Inner projections for two electrons on a sphere around a magnetic monopole, with screened Coulomb repulsion

Two electrons on a sphere that is pierced evenly by four flux quanta have H = ½(π₁² + π₂²) + V, with V = 80/(r + r³) along the chord r, for unit radius. The π are kinetic momenta, every Landau level is kept, and there is no Zeeman term. E is the lowest level with total angular momentum 0, whose states are spatially symmetric.

Bounds are rounded outwards (lower ones down, upper ones up). Gaps come from the printed numbers.

Write the state as f(r) times the free state in the lowest Landau level. On f, H = 2 + K + V, and means ⟨…⟩ have the weight r⁹ on [0, 2]. Here Krᵏ = ¼k(k + 10) rᵏ − k(k + 8) rᵏ⁻², so Kr = −9/r + (11/4)r and Kr² = −20 + 6r². Its levels are 0, 6, 14, 24, … ⟨Krᵏ⟩ = 0 and ⟨r⟩ = 20/11 give ⟨r⁻¹⟩ = 5/9, ⟨r²⟩ = 10/3, ⟨r³⟩ = 80/13, ⟨r⁴⟩ = 80/7, ⟨r⁵⟩ = 64/3, ⟨r⁶⟩ = 40 and ⟨r⁷⟩ = 1280/17.

Schwarz's inequality gives V ≥ |g⟩⟨g|/⟨g²/V⟩ for any g. Choosing g = (K − ε)f makes this weaker repulsion solvable: it lifts as many of K's levels above ε as the quadratic form G = ⟨fg⟩ + ⟨g²/V⟩ has negative directions. Try f = 1 + (80/9)r, with Kf = −80/r + (220/9)r and 1/V = (r + r³)/80:
⟨f²⟩ = ⟨1 + (160/9)r + (6400/81)r²⟩ = 1 + 3200/99 + 64000/243 = 793073/2673
⟨f Kf⟩ = ⟨−80/r − 6400/9 + (220/9)r + (17600/81)r²⟩ = −400/9 − 6400/9 + 400/9 + 176000/243 = 3200/243
⟨(r + r³)f²⟩ = ⟨r + (160/9)r² + (6481/81)r³ + (160/9)r⁴ + (6400/81)r⁵⟩ = 20/11 + 1600/27 + 518480/1053 + 12800/63 + 409600/243 = 594055940/243243
⟨(r + r³)f Kf⟩ = ⟨−80 − (6400/9)r − (500/9)r² − (40000/81)r³ + (220/9)r⁴ + (17600/81)r⁵⟩ = 77279560/243243
⟨(r + r³)(Kf)²⟩ = ⟨6400/r + (22400/9)r − (268400/81)r³ + (48400/81)r⁵⟩ = 32000/9 + 448000/99 − 21472000/1053 + 3097600/243 = 15180800/34749.
So G ≈ 18.630 − 304.64ε + 30.528ε², negative from 0.062 to 9.918. K's next level is 6, so this proves only E − 2 ≥ 6.

At ε = 9.819, two levels must be lifted:
f = 1 + 1.01r − 0.8258r²
g = −9.09/r + 6.697 − 7.13969r + 3.1537302r²
⟨fg⟩ ≈ −0.4075
⟨g²/V⟩ ≈ 0.1266;
f = 1 − 1.884r + 0.9971r²
g = 16.956/r − 29.761 + 13.317996r − 3.8079249r²
⟨fg⟩ ≈ −8.15789
⟨g²/V⟩ ≈ 8.15705.
G ≈ [[−0.2809, −4.40×10⁻⁵], [−4.40×10⁻⁵, −0.00084]] is negative definite, so E − 2 ≥ 9.819. Bazley's projection on 1, 2, 4 and 8 of K's eigenfunctions gives 6.000, 9.8162, 9.82047540 and 9.820475550.

Building f from the first n of 1, r, r², …, with Rayleigh–Ritz in the same, encloses E − 2. Gaps are relative to V's shift of this level, about 9.82.
n | lower | upper | gap | time
2 | 9.807 | 9.872 | 0.66% | 10 ms
3 | 9.8199 | 9.8214 | 0.015% | 10 ms
4 | 9.82047549 | 9.82047564 | 1.5×10⁻⁶% | 10 ms
6 | 9.8204755474 | 9.8204755520 | 4.7×10⁻⁸% | 20 ms
So, with Bazley's lower bound, 11.820475550 ≤ E ≤ 11.8204755520.